A particle in a wavy disc with the harmonics 2 and 4

A hard wall follows (0.8ρ cos t, ρ sin t), with ρ = 1 + 0.15 cos 2t + 0.05 cos 4t. Bound the lowest eigenvalue λ of the continuum −∇² inside.

Bounds, including those on the sums u and v, are rounded outwards (lower ones down, upper ones up). Percentages come from the printed bounds.

The area is 0.81π, so Faber–Krahn gives λ ≥ 7.139. In polar coordinates, these two sums solve −∇²ψ = k²ψ exactly, for k = 2.67 and 2.7:

u = J₀(2.67r) + 0.13 J₂(2.67r) cos 2θ + 0.62 J₄(2.67r) cos 4θ − 5.3 J₆(2.67r) cos 6θ
v = J₀(2.7r) + 0.12 J₂(2.7r) cos 2θ + 0.63 J₄(2.7r) cos 4θ − 5.1 J₆(2.7r) cos 6θ

Along the part of the wall that symmetry doesn't repeat, with each term rounded to four decimals and left out if that gives zero:

t | r, θ | u on the wall | v on the wall
0° | 0.960, 0.0° | −0.0793 + 0.0591 + 0.0497 − 0.0257 = 0.0038 | −0.0930 + 0.0550 + 0.0524 − 0.0263 = −0.0119
7.5° | 0.955, 9.3° | −0.0730 + 0.0558 + 0.0388 − 0.0139 = 0.0077 | −0.0867 + 0.0519 + 0.0409 − 0.0143 = −0.0082
15° | 0.941, 18.5° | −0.0548 + 0.0465 + 0.0128 + 0.0083 = 0.0128 | −0.0686 + 0.0433 + 0.0135 + 0.0085 = −0.0033
22.5° | 0.921, 27.4° | −0.0273 + 0.0330 − 0.0144 + 0.0196 = 0.0109 | −0.0412 + 0.0308 − 0.0152 + 0.0201 = −0.0055
30° | 0.897, 35.8° | 0.0049 + 0.0176 − 0.0317 + 0.0145 = 0.0053 | −0.0090 + 0.0164 − 0.0335 + 0.0148 = −0.0113
37.5° | 0.876, 43.8° | 0.0354 + 0.0023 − 0.0363 + 0.0019 = 0.0033 | 0.0214 + 0.0021 − 0.0383 + 0.0020 = −0.0128
45° | 0.860, 51.3° | 0.0572 − 0.0118 − 0.0310 − 0.0086 = 0.0058 | 0.0433 − 0.0110 − 0.0327 − 0.0088 = −0.0092
52.5° | 0.854, 58.5° | 0.0656 − 0.0242 − 0.0198 − 0.0133 = 0.0083 | 0.0517 − 0.0225 − 0.0209 − 0.0136 = −0.0053
60° | 0.859, 65.2° | 0.0597 − 0.0348 − 0.0054 − 0.0118 = 0.0077 | 0.0458 − 0.0325 − 0.0057 − 0.0121 = −0.0045
67.5° | 0.870, 71.7° | 0.0432 − 0.0436 + 0.0102 − 0.0051 = 0.0047 | 0.0292 − 0.0407 + 0.0108 − 0.0052 = −0.0059
75° | 0.884, 77.9° | 0.0230 − 0.0503 + 0.0250 + 0.0049 = 0.0026 | 0.0091 − 0.0470 + 0.0264 + 0.0050 = −0.0065
82.5° | 0.896, 84.0° | 0.0070 − 0.0546 + 0.0360 + 0.0141 = 0.0025 | −0.0070 − 0.0509 + 0.0380 + 0.0145 = −0.0054
90° | 0.900, 90.0° | 0.0009 − 0.0561 + 0.0400 + 0.0180 = 0.0028 | −0.0130 − 0.0523 + 0.0423 + 0.0184 = −0.0046

A fine grid with a bound on the second derivative proves u ≥ 0.0022 and v ≤ −0.0031 on the whole wall. As v(0) = 1, a nodal domain of v lies inside, so λ ≤ 2.7² = 7.29. If u were negative somewhere inside, that nodal domain would have the level 2.67², and so by Faber–Krahn an area of at least 0.8112π. The area 0.81π is too small. So u is positive, and by Barta λ ≥ 2.67² = 7.1289, which falls short of the first bound. Linear programs for the coefficients, which must leave a margin for the gaps in the grid, give:

highest order | lower | upper | gap/upper | time
0 | 6.27 | 7.93 | 21% | 0.2 s
2 | 6.70 | 7.60 | 12% | 0.3 s
4 | 6.99 | 7.41 | 5.7% | 0.3 s
8 | 7.188 | 7.220 | 0.44% | 0.5 s
14 | 7.2024 | 7.2058 | 0.047% | 0.7 s
22 | 7.20364 | 7.20462 | 0.014% | 1.0 s

The best lower bound, 7.20364, beats Faber–Krahn by 0.91%.